(A + E)⊗e pseudo-Jahn–Teller model: bounds on ⟨N⟩

A level |s⟩ (σz = −1) and two degenerate levels |i⟩ (σz = +1) are mixed by two degenerate vibrations aᵢ. Their number of quanta, N = Σaᵢ†aᵢ, has no cut-off, and in units of one quantum
H = N + 0.25σz + 1.5Σᵢ(|s⟩⟨i| + |i⟩⟨s|)(aᵢ + aᵢ†).
Enclose ⟨N⟩ in the lowest of the states that H connects to |s⟩ with no quanta.

Bounds are rounded outwards (lower ones down, upper ones up), and pivots are rounded down. Widths come from the printed numbers.

Rotations and reflections leave one state for each N: (Σaᵢ†²)ʲ on the starting state for N = 2j, and Σaᵢ†|i⟩⟨s| on that for N = 2j+1. Raising an |s⟩ state gives Σaᵢaᵢ† = N + 2 as the squared norm, and lowering it gives N. In this chain d(n) = ⟨n|H|n⟩ and β(n) = ⟨n−1|H|n⟩², counting sites from 0.
d(2j) = 2j − 0.25, β(2j) = 2.25(2j).
d(2j+1) = (2j+1) + 0.25 = 2j + 1.25, β(2j+1) = 2.25(2j+2).
Thus d = −0.25, 1.25, 1.75, 3.25, 3.75, 5.25, 5.75, 7.25, … and β = 0, 4.5, 4.5, 9, 9, 13.5, 13.5, 18, ….

The lowest state is a trial state for H + εN, whose lowest level therefore obeys E(ε) ≤ E(0) + ε⟨N⟩. So E(0) is needed from above, and E(±ε) from below. The state ψ = (85, −99, 100, −79, 57, −37, 22, −12, 6, −3, 1) has Σψ² = 38559 and Σdψ² = −1806.25 + 12251.25 + 17500 + 20283.25 + 12183.75 + 7187.25 + 2783 + 1044 + 279 + 83.25 + 9.75 = 71798.25, and the links subtract 2(8415√4.5 + 9900√4.5 + 7900√9 + 4503√9 + 2109√13.5 + 814√13.5 + 264√18 + 72√18 + 18√22.5 + 3√22.5) ≥ 176651.8, so ⟨H⟩ ≤ (71798.25 − 176651.8)/38559 ≤ −2.7193. Its own value of N, (9801 + 20000 + 18723 + 12996 + 6845 + 2904 + 1008 + 288 + 81 + 10)/38559 ≈ 1.88, is no bound.

For ε = 0.05, d(2j) = 2.1j − 0.25 and d(2j+1) = 2.1j + 1.3. For any weight q > 0, a link can lower the energy by at most qψ(n)² + (β/q)ψ(n−1)², by a completed square. So H ≥ diag R, with R(n) = d(n) − q(n) − β(n+1)/q(n+1) and q(0) = 0. The weights q(2j) = 0.75(2j) and q(2j+1) = 0.75(2j+2) give
R(2j) = 2.1j − 0.25 − 0.75(2j) − 3 = 0.6j − 3.25,
R(2j+1) = 2.1j + 1.3 − 0.75(2j+2) − 3 = 0.6j − 3.2.
Beyond site 10, R(n) ≥ R(11) = −0.2 ≥ x = −2.6301, so there the pivots of H − x, eliminated inwards by p(n) = d(n) − x − β(n+1)/p(n+1), are at least q(n). From q(11) = 9, rounding down:
p(10): 12.8801 − 27/9 → 9.8801
p(9): 12.3301 − 22.5/9.8801 → 10.0527
p(8): 10.7801 − 22.5/10.0527 → 8.5418
p(7): 10.2301 − 18/8.5418 → 8.1228
p(6): 8.6801 − 18/8.1228 → 6.4641
p(5): 8.1301 − 13.5/6.4641 → 6.0416
p(4): 6.5801 − 13.5/6.0416 → 4.3455
p(3): 6.0301 − 9/4.3455 → 3.9589
p(2): 4.4801 − 9/3.9589 → 2.2067
p(1): 3.9301 − 4.5/2.2067 → 1.8908
p(0): 2.3801 − 4.5/1.8908 → 0.0001
All are positive, so E(0.05) ≥ −2.6301.

For ε = −0.05, d(2j) = 1.9j − 0.25 and d(2j+1) = 1.9j + 1.2. The same q gives R(2j) = 0.4j − 3.25 and R(2j+1) = 0.4j − 3.3. Beyond site 10, R(n) ≥ R(11) = −1.3 ≥ x = −2.8194, and from q(11) = 9:
p(10): 12.0694 − 27/9 → 9.0694
p(9): 11.6194 − 22.5/9.0694 → 9.1385
p(8): 10.1694 − 22.5/9.1385 → 7.7072
p(7): 9.7194 − 18/7.7072 → 7.3839
p(6): 8.2694 − 18/7.3839 → 5.8316
p(5): 7.8194 − 13.5/5.8316 → 5.5044
p(4): 6.3694 − 13.5/5.5044 → 3.9168
p(3): 5.9194 − 9/3.9168 → 3.6216
p(2): 4.4694 − 9/3.6216 → 1.9843
p(1): 4.0194 − 4.5/1.9843 → 1.7515
p(0): 2.5694 − 4.5/1.7515 → 0.0001
So E(−0.05) ≥ −2.8194.

Hence ⟨N⟩ ≥ (−2.6301 + 2.7193)/0.05 = 1.784 and ⟨N⟩ ≤ (−2.7193 + 2.8194)/0.05 = 2.002. With more digits in the energies, and ⟨N⟩ ≈ 1.89 as the scale:
last site kept | ε | lower | upper | width/⟨N⟩
5 | ±0.1 | 0.97 | 3.03 | 1.1
5 | ±0.01 | −6.5 | 10.5 | 9.0
5 | ±0.001 | −83 | 86 | 89
10 | ±0.1 | 1.70 | 2.12 | 0.22
10 | ±0.01 | 1.854 | 1.922 | 0.036
10 | ±0.001 | 1.75 | 2.02 | 0.14
17 | ±0.1 | 1.70 | 2.12 | 0.22
17 | ±0.01 | 1.866 | 1.908 | 0.022
17 | ±0.001 | 1.8848 | 1.8890 | 0.0022

The curvature −E″(0) ≈ 4.1 adds about 4.1|ε| to the width at small ε, while errors in the energies are divided by |ε|. From the row with last site 17 and ε = ±0.001, 1.8848 ≤ ⟨N⟩ ≤ 1.8890.